Antiferromagnetic spin-1 bosons on the square-kagome lattice at filling 1

Each site of the infinite square-kagome lattice (a square array of squares of A sites, whose facing sides form triangles with a shared tip B) holds any number of spin-1 bosons, with Cartesian components a, b, c, total number n and total spin S. An A site (2/3 of all) has 2 square bonds and 2 tip bonds, and a B site has 4 tip bonds.
H = −Σ_square K_ij − ½ Σ_tip K_ij + Σ u_i, with K_ij = a_i†a_j + b_i†b_j + c_i†c_j + h.c. and u = 2n(n − 1) + 0.4(S² − 2n).
Bound e, the lowest energy per site at mean density ⟨n⟩ = 1.

Bounds and percentage ranges are rounded outwards (lower ends down, upper ends up). Gaps and other percentages come from the printed numbers.

Anderson's bound writes H as a sum of overlapping cluster Hamiltonians h, each at least its lowest level. Single bonds need no chemical potential here. Each h conserves N = Σ n, so small N can be diagonalized (levels at or near the minimum are rounded down, to certified floors). For the tail of large N, h is bounded by a sum of one-site floors, since ±K_ij ≤ n_i + n_j, and S² ≥ 0 gives u ≥ −2.8n + 2n².
A square bond has h = −K₁₂ + (1/3)(u₁ + u₂). For N = 0…4 the lowest levels are 0, −1, −1.6397, −1.492, −0.946. For whole n the floor is (2/3)n² − (29/15)n ≥ n − 3.2 on each end, so h ≥ N − 6.4, which is at least −1.4 from N = 5 on.
A tip bond, from A to B, has h = −½K₁₂ + (1/6)u₁ + ¼u₂. For N = 0…4 the lowest levels are 0, −0.5, −0.7838, −0.604, −0.186. For whole n the floor is (1/3)n² − (29/30)n ≥ 0.7n − 2 on A and 0.5n² − 1.2n ≥ 0.7n − 1.8 on B, so h ≥ 0.7N − 3.8, which is at least −0.3 from N = 5 on.
So e ≥ 2/3 × (−1.6397) + 4/3 × (−0.7838) ≥ −2.139.

Trial states bound e from above. The best Gutzwiller product of one-site states that was found has probabilities P(0), P(1), … ≈ 0.219, 0.538, 0.217, 0.025, 0.001, <0.001, … with a condensate amplitude of 0.95 on A, and 0.270, 0.573, 0.148, 0.009, <0.001, … with a condensate amplitude of 0.86 on B. From its unrounded amplitudes, on-site energy 0.927 and hopping −2.308 give e ≤ −1.381. Products of clusters of 2 and 1 sites, holding 1/2 of the square bonds, give −1.400.

In the table, a cluster's bonds first have equal weights within a class, each with its share of its ends. Then each u, n and bond gets its own weight. The chemical potential is optimized for every entry. Sectors up to the listed N (lower for a row's smaller clusters) are certified one by one, on symmetric states, which hold the lowest level by Perron–Frobenius. An asterisk means that the tail's floor is reached, so a higher N could do better. Gaps from the reweighted bounds to −1.400 are relative to T = 2.31, the size of the hopping energy in the cluster product.
clusters | sites | N ≤ | states in the largest sector | e ≥ (equal) | e ≥ (reweighted) | gap | seconds
bonds | 2, 2 | 11 | 4368 | −2.136 | −2.134 | 32% | 1
pairs of adjacent bonds of one class | 3, 3, 3 | 8 | 6582 | −1.811 | −1.798 | 17% | 3
triangles | 3 | 8 | 6582 | −1.813 | −1.813 | 18% | 0.7
4-rings + tip bonds | 4, 2 | 13 | 323700 | −1.949 | −1.907* | 22% | 130

Once averaged over the lattice's symmetries, a state has the same ⟨n⟩, ⟨u⟩ and ⟨K⟩ throughout each class, and reweighting exploits that. The optimum of the equally weighted pairs of adjacent bonds of one class has these uncertified averages (leaving out a cluster whose bonds' best weights are nearly 0, where any missing share lies):
part | averages | its best share of the class's u or K
α: 1 A site of degree 2 | ⟨n⟩ = 1.05, ⟨u⟩ = 0.83 | 0.45
β: 2 A sites of degree 1 | ⟨n⟩ = 0.98, ⟨u⟩ = 0.62 | 0.30
2 square bonds α–β | ⟨K⟩ = 1.89 | 1.00
γ: 1 B site of degree 2 | ⟨n⟩ = 0.92, ⟨u⟩ = 0.52 | 0.99
δ: 2 A sites of degree 1 | ⟨n⟩ = 1.04, ⟨u⟩ = 0.67 | 0.25
2 tip bonds γ–δ | ⟨K⟩ = 1.78 | 0.99
After reweighting, ⟨u⟩ = 0.75 on A sites, ⟨K⟩ = 1.91 on square bonds, ⟨u⟩ = 0.54 on B sites and ⟨K⟩ = 1.81 on tip bonds. Leaving the weights of n, of u or of the bonds unoptimized gives −1.799, −1.806 or −1.801. With all weights free, also making equivalent sites agree on every P(n) up to n = 4 gives −1.796. Thus −1.796 ≤ e ≤ −1.400, and the Gutzwiller bound is too high by 0.82% to 18% of T.

With the hopping scaled by s, using reweighted triangles:
s | e ≥ | Gutzwiller e ≤
1/4 | −0.184 | −0.012
1/2 | −0.638 | −0.335
3/4 | −1.202 | −0.825
5/4 | −2.446 | −1.972
3/2 | −3.094 | −2.585
2 | −4.411 | −3.851
As e is concave in s, the true hopping energy at s = 1 is at least (−4.411 + 1.4)/1 = −3.011 and at most (−1.4 + 0.184)/0.75 < −1.621.